Gap of an XYZ ferromagnet at its factorizing field on the Lieb lattice

Spins ½ sit on the Lieb lattice (each corner site has 4 neighbours; each edge site has 2 neighbours). H sums a term h over the bonds: P + (3/2)Q, where P projects on 2|↑↑⟩ − 3|↓↓⟩ and Q on the singlet. Bound the least nonzero level Δ in the limit of large tori.

All bounds are rounded outwards (lower ones down, upper ones up). The percentage width comes from the printed bounds.

In Pauli matrices, h = 5/8 − (63/104)XX′ − (15/104)YY′ − (1/8)ZZ′ − (5/52)(Z + Z′). The two uniform products of |↑⟩ ± (√6/3)|↓⟩ have zero energy, and overlap by 1/5 per site.

Upper bounds. Call one ground state's spin 0 and the orthogonal spin 1. Then h gives 01 the energy 63/52 and 11 the energy 1/13, with amplitude −15/52 for 01 ↔ 10 and −√6/13 for 01 ↔ 11. Waves of a few flips become orthogonal to both ground states on large tori. One flip spread evenly over all sites costs 8/3 × 12/13 = 32/13. The normalized uniform waves of one flip on corner sites, one flip on edge sites and two on bonds have the matrix [[63/13,−15√2/26,−2√6/13], [−15√2/26,63/26,−2√3/13], [−2√6/13,−2√3/13,64/13]], whose lowest level gives Δ ≤ 2.13. The best one-flip Bloch wave found gives Δ ≤ 2.18. Bloch waves of all configurations within 1, 2 moves of one flip (7, 23 per cell, 0.02 s) give 2.13, 2.12, and 97.6% of the best one's weight is on single flips. Allowing up to 5 moves gains nothing in the first 3 digits.

Lower bounds come from H² ≥ γH. In H², products of disjoint bonds are ≥ 0, and adjacent ones obey {h,h′} ≥ −c(h + h′), with c set by the worse parity sector of three spins:
on ↓↑↑, ↑↓↑, ↑↑↓, ↓↓↓: h + h′ = [[55,−39,0,−24], [−39,78,−39,0], [0,−39,55,−24], [−24,0,−24,72]]/52, {h,h′} = [[1248,−2145,2097,−1800], [−2145,3042,−2145,1872], [2097,−2145,1248,−1800], [−1800,1872,−1800,2592]]/2704, c = 0.2969 ≤ 0.297
Also h ≤ h² ≤ (3/2)h. So each bond is left with γ = 1 − 4 × 0.297 ≈ −0.19, which proves nothing.

Knabe's argument squares the star of bonds at each site, which counts each adjacent pair once and each h² twice. The star of 4 at corner sites has gap ≥ 1.062 (a root of 2704x⁴ − 32760x³ + 134705x² − 215310x + 112536) and the star of 2 at edge sites has gap ≥ 0.917 (a root of 52x² − 185x + 126). Then each bond is left with γ = 1.062 + 0.917 − 3/2, and Δ ≥ 0.479.
The octagons of bonds have gap ≥ 1.519. Square each instead, with weight 1/2 so that no product is overcounted, correct the count of h², and pay c for the adjacent pairs left over. Then each bond is left with γ = 1 × 1.519 − 2 × 0.297, and Δ ≥ 37/40.

A semidefinite program instead splits H² − γH, sharing out its nearby products and each P and Q among clusters so that every cluster's operator is ≥ 0:
clusters added | shapes so far | unknown weights | Δ ≥ | seconds
three connected sites | 2 | 4 | 0.167 | 0.02
a site with its neighbours and all their mutual bonds | 3 | 7 | 0.842 | 0.04
loops of 8 sites | 4 | 15 | 1.63 | 0.5
all connected sets of 4 | 6 | 27 | 1.63 | 0.6
all connected sets of 5 | 11 | 69 | 1.88 | 0.7
Without the products of disjoint bonds, the last row would give 0.849.

So 1.88 ≤ Δ ≤ 2.12, a width of 11% of the upper bound.